Where are the electrons of Th⁶⁶⁺?

Th⁶⁶⁺ (chromium-like thorium) has 24 electrons and a fixed nucleus, with H = Σᵢ(−½∇ᵢ² − 90/rᵢ) + W (continuum, nonrelativistic, atomic units), where W sums 1/rᵢⱼ over 276 pairs. Let n count the electrons within R of the nucleus. Bound ⟨n⟩ in an exact ground state, of energy E, for R = 0.022, 0.082, 0.11 and 0.24 bohr.

Bounds are rounded outwards (lower ones down, upper ones up). The gap and percentages come from the printed numbers.

The Hartree–Fock determinant [Ar] 3d⁶ ⁵D gives E ≤ −20025. So for any number t, a lower bound L on H + tn gives, in the ground state, t⟨n⟩ ≥ L − E ≥ L + 20025. Smearing the 24 electrons to Gaussians of width s lowers their repulsion, and their difference from a screening charge (charges q shaped like exp(−r²/a²)) has a positive Coulomb energy. Dropping that square gives Onsager's inequality W ≥ Σᵢu(rᵢ) − D, with u(r) = maxₛ[Σq erf(r/√(a² + s²))/r − 1/(√(2π)s)] and D = ΣΣqq′/√(π(a² + a′²)). That leaves independent electrons, whose lowest levels we add up. At t = 0, (q, a) = (1.6, 0.016), (5.2, 0.043), (8.2, 0.099), (9, 0.16) gives D ≤ 2448.03 (the unrounded sum of self-energies near 63.8, 251, 271, 202 and cross terms near 205, 148, 101, 446, 319, 443). At a few radii, with one term for each Gaussian and the smeared electron's self-energy last, adding the terms as rounded:

r | best s | u(r) | screened charge 90 − ru
0.01 | 0.012 | 83 + 129 + 92 + 63 − 33 = 334 | 86.7
0.02 | 0.014 | 65 + 122 + 91 + 63 − 28 = 313 | 83.7
0.05 | 0.024 | 31.5 + 88.3 + 84.0 + 60.8 − 16.6 = 248.0 | 77.6
0.1 | 0.040 | 16.0 + 51.2 + 66.8 + 54.8 − 10.0 = 178.8 | 72.1
0.2 | 0.076 | 8.0 + 26.0 + 40.0 + 40.0 − 5.2 = 108.8 | 68.2
0.5 | 0.23 | 3.19 + 10.37 + 16.32 + 17.79 − 1.73 = 45.94 | 67.0

Lower bounds on the filled levels of −½∇² − 90/r + u are 1s² −3730.55, 2s² −788.12, 2p⁶ −770.83, 3s² −308.00, 3p⁶ −300.21, 3d⁶ −286.29, so E ≥ −17797.32 − 2448.03 ≥ −20246. That gap, 221 or 1.1% of the upper bound's size, gets divided by t, so t can't be small, while a large t distorts the atom.

The term tn is a barrier of radius R for t > 0, which bounds the count from below, and a well for t < 0, which bounds it from above. The screening is refitted each time. The table has the best t tried from a round series, and, if that gives information, a smaller and a larger one.

R | t | L | count
0.022 | 700 | −18929 | ≥ 1.5
0.022 | 1500 | −17561 | ≥ 1.6
0.022 | 3000 | −15527 | ≥ 1.4
0.022 | −700 | −21681 | ≤ 2.4
0.022 | −1500 | −23486 | ≤ 2.4
0.022 | −3000 | −27522 | ≤ 2.5
0.082 | 150 | −18797 | ≥ 8.1
0.082 | 300 | −17460 | ≥ 8.5
0.082 | 700 | −14853 | ≥ 7.3
0.082 | −100 | −21276 | ≤ 12.6
0.082 | −200 | −22387 | ≤ 11.9
0.082 | −500 | −26364 | ≤ 12.7
0.11 | 100 | −19007 | ≥ 10.1
0.11 | 200 | −17861 | ≥ 10.8
0.11 | 500 | −14789 | ≥ 10.4
0.11 | −70 | −21183 | ≤ 16.6
0.11 | −150 | −22413 | ≤ 16.0
0.11 | −300 | −24989 | ≤ 16.6
0.24 | 50 | −19105 | ≥ 18.4
0.24 | 100 | −18005 | ≥ 20.2
0.24 | 200 | −16176 | ≥ 19.2
0.24 | −1000 | −44034 | ≤ 24.1 (no information)

For the barrier of height 1500 and radius 0.022, (q, a) = (1.3, 0.017), (5.5, 0.047), (7.4, 0.1), (9.8, 0.16) gives D ≤ 2326.18 and, per electron, the lower bounds 1s² −2711.57, 2p⁶ −727.57, 2s² −706.76, 3s² −288.62, 3p⁶ −288.03, 3d⁶ −287.86, so H + tn ≥ −15234.66 − 2326.18 ≥ −17561. Hence ⟨n⟩ ≥ (−17561 + 20025)/1500 ≥ 1.6.

For the well of depth 1500 and radius 0.022, (q, a) = (1.8, 0.015), (5.1, 0.038), (9.2, 0.098), (7.9, 0.16) gives D ≤ 2618.53 and, per electron, the lower bounds 1s² −4891.90, 2p⁶ −853.59, 2s² −843.35, 3p⁶ −321.49, 3s² −320.76, 3d⁶ −284.16, so H + tn ≥ −20867.46 − 2618.53 ≥ −23486. Hence ⟨n⟩ ≤ (−23486 + 20025)/(−1500) ≤ 2.4.

Taking the best rows, and that the count lies between 0 and 24:

R | subshells with ⟨r⟩ < R | determinant's count | certified count | enclosed charge 90 − ⟨n⟩
0.022 | 1s | 2.0 | 1.6 to 2.4 | 87.6 to 88.4
0.082 | 1s 2s 2p | 10.0 | 8.5 to 11.9 | 78.1 to 81.5
0.11 | 1s 2s 2p | 12.8 | 10.8 to 16.0 | 74.0 to 79.2
0.24 | 1s 2s 2p 3s 3p 3d | 23.0 | 20.2 to 24.0 | 66.0 to 69.8

The intervals span 40%, 34%, 41% and 17% of the determinant's counts. On average at most 3.8 electrons lie beyond 0.24 bohr.